Local energies of the spin-(1, ½) XXZ chain with single-ion anisotropy and a field along z

Each cell n ∈ ℤ has spins aₙ and bₙ of lengths 1 and ½ (ħ = 1), and

H = Σₙ [aˣₙbˣₙ + aʸₙbʸₙ + bˣₙaˣₙ₊₁ + bʸₙaʸₙ₊₁ + 0.5 (aᶻₙbᶻₙ + bᶻₙaᶻₙ₊₁) + 2 (aᶻₙ)² − 0.25 (aᶻₙ + bᶻₙ)].

Bound the ground-state energy per cell, e, by Barta's inequality with Jastrow functions.

Bounds are rounded outwards (lower ones down, upper ones and ⟨H⟩ up), but values after ≈ are rounded to the nearest. Gaps come from the printed bounds.

Turning every aₙ by π about z leaves no positive off-diagonal element. The ground state is then nonnegative, so for any ψ > 0, e is an average of the local energy Hψ/ψ per cell over configurations, and at least its minimum. For spins of length s and z component m, put ψ = φ Π √binomial(2s, s + m). A step from m to m ± 1 then contributes s ∓ m in place of a square root. A pattern lists the sites in the order a₁, b₁, a₂, … and repeats. In patterns, +, 0 and − are m = 1, 0 and −1.

For φ = 1 the local energy is 2.125 on +↑, −0.625 on +↓, −1.125 on 0↑, −0.875 on 0↓ and −1 on 0↑0↓, and a search of all patterns finds nothing lower than −1.125.

For φ = Πₙ u^((aᶻₙ)²), lowering aᶻₙ and raising bᶻₙ multiplies φ by u^(−2aᶻₙ + 1); lowering bᶻₙ and raising aᶻₙ₊₁, by u^(2aᶻₙ₊₁ + 1) (with the values before the move).

pattern | local energy | at u = 6/7
+↑ | 2.125 | 2.1250
+↓ | 1.375 − 2u⁻¹ | −0.9583
0↑ | −0.125 − u | −0.9821
0↓ | 0.125 − u | −0.7321
0↑0↓ | −u | −0.8571

Each piece of the local energy depends on at most two consecutive spins, so a configuration is a path through overlapping words, and the lowest is a cycle. The table shows a few, including the lowest from a search of them all, the pattern 0↑, so e ≥ −55/56 ≈ −0.9821.

For φ = Πₙ u^(bᶻₙ) v^((aᶻₙ)²) w^(2 (aᶻₙbᶻₙ + bᶻₙaᶻₙ₊₁)), lowering aᶻₙ and raising bᶻₙ multiplies φ by u v^(−2aᶻₙ + 1) w^(−2bᶻₙ₋₁ + 2aᶻₙ + 2aᶻₙ₊₁ − 1); lowering bᶻₙ and raising aᶻₙ₊₁, by u⁻¹ v^(2aᶻₙ₊₁ + 1) w^(−2aᶻₙ − 2aᶻₙ₊₁ + 2bᶻₙ₊₁ − 1).

pattern | local energy | at u = 18/19, v = 8/15, w = 14/17
+↑ | 2.125 | 2.1250
+↓ | 1.375 − 2uv⁻¹w⁴ | −0.2591
0↑ | −0.125 − u⁻¹v | −0.6880
0↓ | 0.125 − uv | −0.3803
+↑−↓ | 2 − 0.5(u⁻¹v⁻¹w⁻² + uv⁻¹w⁻²) | −0.7687
0↑0↓ | −0.5(u⁻¹vw⁻² + uvw⁻²) | −0.7875
+↓0↑0↓ | 11/24 − (1/3)(u⁻¹vw⁻² + uv) − (2/3)uv⁻¹w² | −0.7899
0↑−↑0↓ | 13/24 − (2/3)u⁻¹v⁻¹w² − (1/3)(u⁻¹v + uvw⁻²) | −0.7892
+↓0↑−↑0↓ | 0.75 − 0.5(u⁻¹v⁻¹w² + uv⁻¹w²) − 0.25(u⁻¹v + uv) | −0.79054

With words of four spins, the search finds no cycle below the pattern +↓0↑−↑0↓, so e ≥ −0.7906.

For φ = Πₙ u^((aᶻₙ)²) v^(2 (aᶻₙbᶻₙ + bᶻₙaᶻₙ₊₁)) w^(2 bᶻₙbᶻₙ₊₁), lowering aᶻₙ and raising bᶻₙ multiplies φ by u^(−2aᶻₙ + 1) v^(−2bᶻₙ₋₁ + 2aᶻₙ + 2aᶻₙ₊₁ − 1) w^(2bᶻₙ₋₁ + 2bᶻₙ₊₁); lowering bᶻₙ and raising aᶻₙ₊₁, by u^(2aᶻₙ₊₁ + 1) v^(−2aᶻₙ − 2aᶻₙ₊₁ + 2bᶻₙ₊₁ − 1) w^(−2bᶻₙ₋₁ − 2bᶻₙ₊₁).

pattern | local energy | at u = 9/17, v = 15/19, w = 17/18
+↑ | 2.125 | 2.1250
+↓ | 1.375 − 2u⁻¹v⁴w⁻² | −0.2703
0↑ | −0.125 − uw⁻² | −0.7185
0↓ | 0.125 − uw⁻² | −0.4685
+↑−↓ | 2 − u⁻¹v⁻²w² | −0.7032
+↓0↓ | 0.75 − u⁻¹v²w⁻² − 0.5uv²w⁻² | −0.7548
0↑0↓ | −uv⁻²w² | −0.7577
0↑0↑0↓ | −1/24 − (1/3)(uv⁻² + uv⁻²w² + u) | −0.7538

With words of five spins, the search finds no cycle below the pattern 0↑0↓, so e ≥ −0.7577.

A matrix-product state of bond dimension 32 gives e ≤ −0.664. Each row below optimizes one factor for every product of z components of its type, but for the conserved total, whose factor affects only ⟨H⟩ and is tuned for that. Distances count places in the order above. The factors printed above were simplified, so a row of the same type can do better. A gap is the distance to −0.664 as a fraction of that bound's depth below the infinite-temperature energy of 4/3.

products | factors | e ≥ | gap | some lowest patterns | ⟨H⟩ in ψ | time without ⟨H⟩
one site | 2 | −0.976 | 16% | +↓, 0↑ | −0.090 | 0.01 s
pairs, distance ≤ 1 | 4 | −0.789 | 6.3% | +↑−↓, +↓−↑, 0↑0↓ | −0.534 | 0.03 s
pairs, distance ≤ 2 | 6 | −0.756 | 4.6% | +↑−↓, +↓0↓, +↓−↑ | −0.547 | 0.02 s
pairs, distance ≤ 3 | 8 | −0.724 | 3.0% | +↑+↓−↓, 0↑0↑0↓, +↓0↑0↑0↓ | −0.612 | 0.05 s
pairs, distance ≤ 4 | 10 | −0.720 | 2.8% | +↑+↓−↓, +↑0↑−↓, +↓0↑0↓ | −0.617 | 0.2 s
degree ≤ 4, distance ≤ 1 | 6 | −0.789 | 6.3% | +↑−↓, +↓−↑, 0↑0↓ | −0.537 | 0.02 s
degree ≤ 4, distance ≤ 2 | 16 | −0.756 | 4.6% | +↑−↓, +↓0↓, +↓−↑ | −0.407 | 0.1 s

So local energies and that state give −0.720 ≤ e ≤ −0.664. The lower bound comes from the optimized factors of the row “pairs, distance ≤ 4”, by a separate certificate that is not printed. For comparison, locally translation-invariant density matrices on seven spins give e ≥ −0.687 (0.5 s), a gap of 0.023, which is 2.4 times narrower than the 0.056 of local energies. Altogether, with those density matrices, −0.687 ≤ e ≤ −0.664.